Lehmann's bounds on four ¹Σ⁺ levels of BHe⁵⁺ at R = 2.5 bohr

Two electrons move in the continuum around fixed nuclei: B and He are a distance R apart, where R = 2.5. In atomic units Ĥ = h₁ + h₂ + 1/r₁₂, with h = −∇²/2 − 5/r_B − 2/r_He. Energies omit the nuclear repulsion, 10/2.5 = 4. The point group is C∞v, of whose rotations about the z axis only multiples of 45° are used to sort the states. In the sector ¹Σ⁺ (totally symmetric), the levels are E₀ ≤ E₁ ≤ …, with each multiplet counted once. Enclose the lowest few together.

Energy bounds are rounded outwards (lower ones and ρ down, upper ones up), and certified gaps are rounded up. Heights above E₀ and their percentages come from the printed bounds.

The states of h below −1.59 are counted by the eigenvalues above 1 of its Birman–Schwinger kernel. Expanding that in 1300 Sturmians, with a bound on the rest, shows that eigenvalue number 19 is at most 0.953, so there are only 18: 8×σ + 4×π + δ. Gaussian orbitals |i⟩ approximate those, and 3×π + 7×σ + δ more allow for correlation. Bounds on their residuals prove h ≥ Σ eᵢ|i⟩⟨i| − 1.59(1 − P), where P projects on all 33. These are the main ones used below, with their radius about the centre of charge, their mean inverse distance from each kind of centre (which shows where they sit) and their e:

orbital | √⟨r²⟩ | ⟨1/r_B⟩ | ⟨1/r_He⟩ | e
1σ | 0.792 | 5.00 | 0.40 | −13.308
2σ | 1.33 | 0.88 | 1.06 | −4.325
3σ | 1.65 | 0.80 | 1.53 | −3.782
4σ | 1.6 | 1.27 | 0.32 | −3.767
5σ | 2.4 | 0.54 | 0.43 | −2.131
6σ | 2.0 | 0.66 | 0.79 | −2.035
7σ | 3.1 | 0.59 | 0.24 | −1.858

Without repulsion a configuration has its bare energy, the sum of its e. A state with an electron outside P is only known to lie above −13.308 − 1.59 = −14.898, a ceiling on every bound from these orbitals. Bazley's projection restores part of the repulsion: by Cauchy–Schwarz, 1/r₁₂ is at least the operator that is (Q r₁₂ Q)⁻¹ on a set Q of configurations and 0 elsewhere, so that replacement lowers every level.

Alone in Q, a configuration is lifted by 1/⟨r₁₂⟩, which is less than its true ⟨1/r₁₂⟩, while the others stay at their bare energies. The lowest few are:

sector | configuration | bare | ⟨r₁₂⟩ | bare + 1/⟨r₁₂⟩ | ⟨1/r₁₂⟩
¹Σ⁺ | (1σ)² | −13.308 − 13.308 = −26.616 | 0.4373 | −24.33 | 3.13
¹Σ⁺ | 1σ 2σ | −13.308 − 4.325 = −17.633 | 1.632 | −17.02 | 0.879
¹Σ⁺ | 1σ 3σ | −13.308 − 3.782 = −17.090 | 1.976 | −16.58 | 0.789
¹Σ⁺ | 1σ 4σ | −13.308 − 3.767 = −17.075 | 1.120 | −16.18 | 1.24
¹Σ⁺ | 1σ 5σ | −13.308 − 2.131 = −15.439 | 2.378 | −15.02 | 0.535
¹Σ⁺ | 1σ 6σ | −13.308 − 2.035 = −15.343 | 2.158 | −14.88 | 0.659
¹Σ⁺ | 1σ 7σ | −13.308 − 1.858 = −15.166 | 2.429 | −14.75 | 0.581

That projection supplies a ρ ≤ Eₙ. Take the lowest n Ritz functions ψ of K correlated Gaussians, with upper bounds λ and residuals r = (Ĥ − λ)ψ. If their matrix of (Ĥ − x)(Ĥ − ρ) has k negative eigenvalues, then at least k levels lie between x and ρ, so Eₙ₋ₖ > x. That is Lehmann's bound. Even with half its kinetic energy, h is certified to stay above −29. So with T the electrons' kinetic energy and any s > 0, Ĥ + c ≥ (T + s)/2 for c = 58 + s/2. Dividing the product by Ĥ + c gives a weighted bound, in which (ρ + c)μ takes the place of ‖r‖² when x is near λ, for a certified μ ≥ 2⟨r|(T + s)⁻¹|r⟩. For comparison, "one by one" estimates the gap from applying that to single functions from the top down, each taking as its ρ the better of the result for the level above and Bazley's bound on it.

¹Σ⁺ has 15·16/2 (σ⊗σ) + 7·8/2 (π⊗π) + 2·3/2 (δ⊗δ) = 151 configurations. With Q made from the lowest orbitals:

orbitals | size of Q | E₀ ≥ | E₁ ≥ | E₂ ≥ | E₃ ≥ | E₄ ≥
1 | 1 | −24.330 | −17.633 | −17.090 | −17.075 | −15.439
2 | 3 | −24.318 | −17.090 | −17.075 | −17.015 | −15.439
4 | 4 | −24.313 | −17.090 | −17.075 | −17.014 | −15.439
5 | 7 | −24.293 | −17.075 | −17.027 | −16.368 | −15.439
8 | 13 | −24.257 | −17.026 | −16.376 | −16.135 | −15.439
12 | 25 | −24.247 | −17.021 | −16.341 | −16.127 | −15.166
18 | 47 | −24.234 | −17.020 | −16.331 | −16.096 | −15.008
25 | 84 | −24.157 | −17.014 | −16.284 | −16.041 | −14.984
33 | 151 | −23.837 | −17.006 | −16.219 | −15.974 | −14.975

Take n = 4, ρ = −14.975, s = 20 and c = 68. In brackets is each Ritz value's gap to its weighted lower bound, with both rounded outwards:

K | λ₀ | λ₁ | λ₂ | λ₃ | seconds
8 | −23.158 (27.495) | −16.416 (30.903) | −15.593 (20.626) | −15.381 (13.161) | 0.1
16 | −23.584 (4.616) | −16.840 (9.215) | −16.015 (8.265) | −15.779 (7.325) | 0.2
32 | −23.622 (0.150) | −16.963 (2.216) | −16.151 (1.773) | −15.920 (1.329) | 0.5
64 | −23.630 (0.019) | −16.991 (0.111) | −16.181 (0.240) | −15.938 (0.259) | 1.4
128 | −23.6319 (0.0015) | −16.993 (0.013) | −16.183 (0.021) | −15.940 (0.018) | 4.6
256 | −23.63200 (0.00016) | −16.9932 (0.0016) | −16.1837 (0.0029) | −15.9402 (0.0037) | 18

At K = 256, the certified gaps compare with the estimates from the matrix's diagonal alone:

level | ‖r‖²/(ρ − λ) | unweighted gap | μ(ρ + c)/(ρ − λ) | weighted gap | one by one
E₀ | 5.32/8.65700 ≈ 0.61 | 0.65 | 2.43×10⁻⁵·53.025/8.65700 ≈ 0.00015 | 0.00016 | 0.00019
E₁ | 5.55/2.0182 ≈ 2.7 | 4.7 | 5.75×10⁻⁵·53.025/2.0182 ≈ 0.0015 | 0.0016 | 0.0037
E₂ | 5.10/1.2087 ≈ 4.2 | 4.2 | 6.35×10⁻⁵·53.025/1.2087 ≈ 0.0028 | 0.0029 | 0.014
E₃ | 5.42/0.9652 ≈ 5.6 | 3.8 | 6.45×10⁻⁵·53.025/0.9652 ≈ 0.0035 | 0.0037 | 0.0035

level | leading configurations (uncertified) | best enclosure | height above E₀
E₀ | (1σ)² 98% | [−23.63216, −23.63200] | —
E₁ | 1σ 2σ 75%, 1σ 3σ 24% | [−16.9948, −16.9932] | [6.63720, 6.63896] (±0.013%)
E₂ | 1σ 3σ 70%, 1σ 2σ 21% | [−16.1866, −16.1837] | [7.44540, 7.44846] (±0.021%)
E₃ | 1σ 4σ 91% | [−15.9439, −15.9402] | [7.68810, 7.69196] (±0.025%)